Proving the ground-state spin of an eight-site piece of the triangular lattice as a site energy varies

The sites, with one orbital each, lie on a triangular grid:

 1       2   3
   4   5   6   7
     8

The 11 nearest-neighbour bonds are 2–3, 4–5–6–7, 1–4, 2–5, 2–6, 3–6, 3–7, 4–8 and 5–8. The Hamiltonian is H = −Σ tᵢⱼhᵢⱼ + U Σ nᵢ↑nᵢ↓, where hᵢⱼ = Σσ (c†ᵢσ cⱼσ + h.c.) hops along a bond. The hopping tᵢⱼ is 2 on 3–7, and 1 on the other bonds, with U = 8.

Let H(λ) be this Hamiltonian with the energy of site 2 lowered by λ. E(S) is the finite model's lowest energy with eight electrons and total spin S. Which spin is lowest at each point of 1 ≤ λ ≤ 4?

Lower bounds are rounded down, intervals where the spin is proved are rounded inwards, and those that contain a crossing outwards. Percentages come from the printed intervals.

Values on a grid prove nothing in between, but each E is a minimum of functions linear in λ, and so is concave. It therefore lies above the chord through any two lower bounds, between their points, and below the straight line ⟨H(λ)⟩ of any one trial state, whose slope is that state's occupation of the shifted sites, with a minus sign. The lower bounds below come from verified Cholesky factorizations (the numbers of multiplets are 1764 for S = 0 and 2352 for S = 1; 14 s in all), and the lines from the lowest state at each point, rounded upwards.

λ | E(0) ≥ | line above E(0) | E(1) ≥ | line above E(1) | other spins ≥
1 | −4.8494 | −3.8452 − 1.004λ | −4.8139 | −3.7862 − 1.0275λ | −4.2969
2.2 | −6.0674 | −3.8082 − 1.0268λ | −6.0615 | −3.744 − 1.0533λ | −5.5320
2.5 | −6.3765 | −3.791 − 1.0341λ | −6.3787 | −3.724 − 1.0618λ | −5.8449
3 | −6.8974 | −3.7455 − 1.0505λ | −6.9138 | −3.6763 − 1.0791λ | −6.3711
4 | −7.9802 | −3.4671 − 1.1282λ | −8.0172 | −3.4829 − 1.1335λ | −7.4462

The lines above E(0) from λ = 1 and 2.2 meet at λ ≈ 1.6228, at a height of −5.4745. The nearest rival chord, under E(1), is at −5.4614 there and clears both ends too, so S = 0 on that whole interval. Between λ = 2.2 and 2.5, the chord under E(1) minus the line −3.8082 − 1.0268λ above E(0) goes from 0.00566 to −0.0035, which gives S = 0 from 2.2 up to 2.385. Between λ = 2.5 and 2.2, the chord under E(0) minus the line −3.724 − 1.0618λ above E(1) goes from 0.0020 to −0.00744, which gives S = 1 from 2.5 down to 2.44. The points were chosen one at a time, each near the middle of a long stretch that was still open. Using every interval's chords and the lines from its two ends, they decide this much:

point added | proved | share of the range left open
1 and 4 | S = 0 on (1, 1.55); S = 1 on (3.6, 4) | 68%
3 | S = 0 on (1, 1.76); S = 1 on (2.71, 4) | 32%
2.2 | S = 0 on (1, 2.34); S = 1 on (2.59, 4) | 8.3%
2.5 | S = 0 on (1, 2.39); S = 1 on (2.44, 4) | 1.7%

The singlet and the triplet cross somewhere in 2.39 ≤ λ ≤ 2.44. At λ = 2.5 their lines' slopes are −1.0341 and −1.0618, so raising λ favours the triplet.